Weighted clusters for the transverse-field Ising antiferromagnet on a partly diamond-decorated Cairo pentagonal lattice, J = (1, 0.4, 0.5), h = 0.8

Spins 1/2 with Pauli matrices X, Y, Z sit on the infinite Cairo pentagonal lattice with each bond of one kind replaced by a bonded pair of sites, each joined to both its ends. Its 2D cell has ten sites (A1, A2, B1 to B4, C1 to C4), and B3(0,−1) is B3 shifted by (0,−1) cells. Each cell's 18 bonds form three symmetry classes:
class 1, J₁ = 1: A1–B1, A1–B2, A1–B3(0,−1), A1–B4(−1,0), A2–B1, A2–B2(1,0), A2–B3, A2–B4(0,1) (original bonds, making a connected net)
class 2, J₂ = 0.4: B1–C1, B1–C2, B2–C3, B2–C4, B3–C3, B3–C4, B4–C1, B4–C2 (making squares)
class 3, J₃ = 0.5: C1–C2, C3–C4 (making dimers)
H = Σ J ZᵢZⱼ − h Σ Xᵢ counts each bond once, with h = 0.8. Bound the ground-state energy per site, e.

Bounds are rounded outwards (lower ones down, upper ones up). Gaps and percentages come from the printed numbers.

Let z₁, z₂, z₃ be the means of ⟨ZZ⟩ over each class and x(A), x(B), x(C) those of ⟨X⟩ over each letter's sites. Then e = 0.8 z₁ + 0.32 z₂ + 0.1 z₃ − 0.16 x(A) − 0.32 x(B) − 0.32 x(C). A site's X term anticommutes with its half of its bonds, of norm 2 at an A site, 1.4 at a B site and 0.65 at a C site. Their squares add, so e ≥ −(1/5)√(0.8² + 2²) − (2/5)√(0.8² + 1.4²) − (2/5)√(0.8² + 0.65²) ≥ −1.4882.

Any state bounds e from above. These repeat a unit along the given cell vectors, perhaps with commuting or disjoint gates on top, so that interval arithmetic can evaluate them on the infinite lattice.
optimized unit | repeated by | e ≤
ten unentangled spins | (1,0) (0,1) | −1.2809
ten spins with 18 commuting gates exp(−iθSᶻSᶻ), one a bond, in local axes | (1,0) (0,1) | −1.2889
one 10-site cluster | (1,0) (0,1) | −1.2885
one 10-site cluster joined by two 4-site gates | (1,0) (0,1) | −1.2890

For Anderson's cluster bound, spread one cell's total couplings, 8 for z₁, 3.2 for z₂, 1 for z₃, −1.6 for x(A), −3.2 for x(B) and −3.2 for x(C), over the matching terms in a cluster, to make an operator W. Averaged over its symmetry copies, ⟨W⟩ = 10e in the ground state, so e ≥ λ/10 for its lowest eigenvalue λ. The weights can be tuned, and other terms added with weights that cancel over equivalent places, since neither changes that average. These are five of 38 clusters tried with tuned weights, each the best trade-off of bound and simplicity in its size range, except II, picked as a weaker contrast:
I, B1 with its four neighbours and one further site: B1, C1, C2, B4, A1, A2
II, a triangle with two of its three neighbours and one further site: B1, C1, C2, B4, A1, A1(1,0)
III, a class-3 bond with its two neighbours and four further sites: C1, C2, B1, B4, A1, A2, A1(1,0), A2(0,−1)
IV, a class-3 bond with its two neighbours and six further sites: C1, C2, B1, B4, A1, A2, A1(1,0), A2(0,−1), B2(1,0), B3(0,−1)
V, A1 with its four neighbours and eight further sites: A1, B1, B2, B3(0,−1), B4(−1,0), C1, C2, C3, C4, C1(−1,0), C2(−1,0), C3(0,−1), C4(0,−1)

The table has certified lower bounds on e, with the number of free weights in brackets. The gap is from a row's best bound to the best trial state's energy, relative to that energy's magnitude, 1.2890.
cluster | sites | bonds by class | equal weights | tuned weights | added pair terms | added three-site terms | gap | seconds
I | 6 | 2+4+1 | −1.3709 | −1.2932 (2) | −1.2932 (4) | −1.2931 (11) | 0.32% | 0.2
II | 6 | 2+4+1 | −1.3137 | none free | none free | none free | 1.9% | <0.1
III | 8 | 4+4+1 | −1.2914 | none free | −1.2902 (3) | none free | 0.093% | 0.4
IV | 10 | 8+4+1 | −1.2912 | −1.2900 (2) | −1.2896 (7) | −1.2896 (12) | 0.047% | 0.7
V | 13 | 4+8+4 | −1.2905 | none free | none free | not run | 0.12% | 2
On IV, tuned weights close 55% of the gap from −1.2912, added pair terms 18% and added three-site terms none.

Number the sites of I from 1 to 6. Each row's terms share its weight evenly.
for | terms | equal weight | mean in a ground state of that W | tuned weight
z₁ | 1–5, 1–6 | 8 | −0.948 | 8
z₂ | 1–2, 1–3 | 1.6 | −0.310 | 2.7
z₂ | 2–4, 3–4 | 1.6 | −0.222 | 0.5
z₃ | 2–3 | 1 | −0.066 | 1
x(A) | 5, 6 | −1.6 | 0.267 | −1.6
x(B) | 1 | −1.6 | 0.228 | −3.2
x(B) | 4 | −1.6 | 0.936 | 0
x(C) | 2, 3 | −3.2 | 0.912 | −3.2
Equal weights let x(B) be 0.228 on site 1 but 0.936 on the equivalent site 4. Tuning gives these two terms the weights −3.2 and 0, and both means become 0.357 in a mixture of the tuned W's lowest states. With these rounded weights, interval Cholesky factorization proves W ≥ −12.9317, so e ≥ −1.2932.

The best lower bound is the table's entry for IV with added pair terms, whose certificate isn't printed. So −1.2896 ≤ e ≤ −1.2890. Diagonalizing 10 sites with periods (1,0) (0,1) gives an uncertified −1.2895.

Retuning cluster IV, without added terms, at other values of h gives these bounds, beside some of its uncertified means:
h | e ≥ | x(A) | x(B) | x(C)
0.2 | −1.0472 | 0.05 | 0.08 | 0.52
0.4 | −1.1100 | 0.10 | 0.16 | 0.71
0.6 | −1.1925 | 0.16 | 0.25 | 0.80
1 | −1.4013 | 0.30 | 0.43 | 0.89
1.2 | −1.5266 | 0.41 | 0.53 | 0.92
1.6 | −1.8226 | 0.67 | 0.74 | 0.96
Used as a trial state at another h, the original ground state has energy e + (−0.2 x(A) − 0.4 x(B) − 0.4 x(C))(h − 0.8), which can't be below that row's bound. Since e ≤ −1.2890, h = 1 gives 0.2 x(A) + 0.4 x(B) + 0.4 x(C) ≤ (−1.4013 + 1.2890)/(−0.2) ≤ 0.562 and h = 0.6 gives 0.2 x(A) + 0.4 x(B) + 0.4 x(C) ≥ (−1.1925 + 1.2890)/0.2 ≥ 0.482.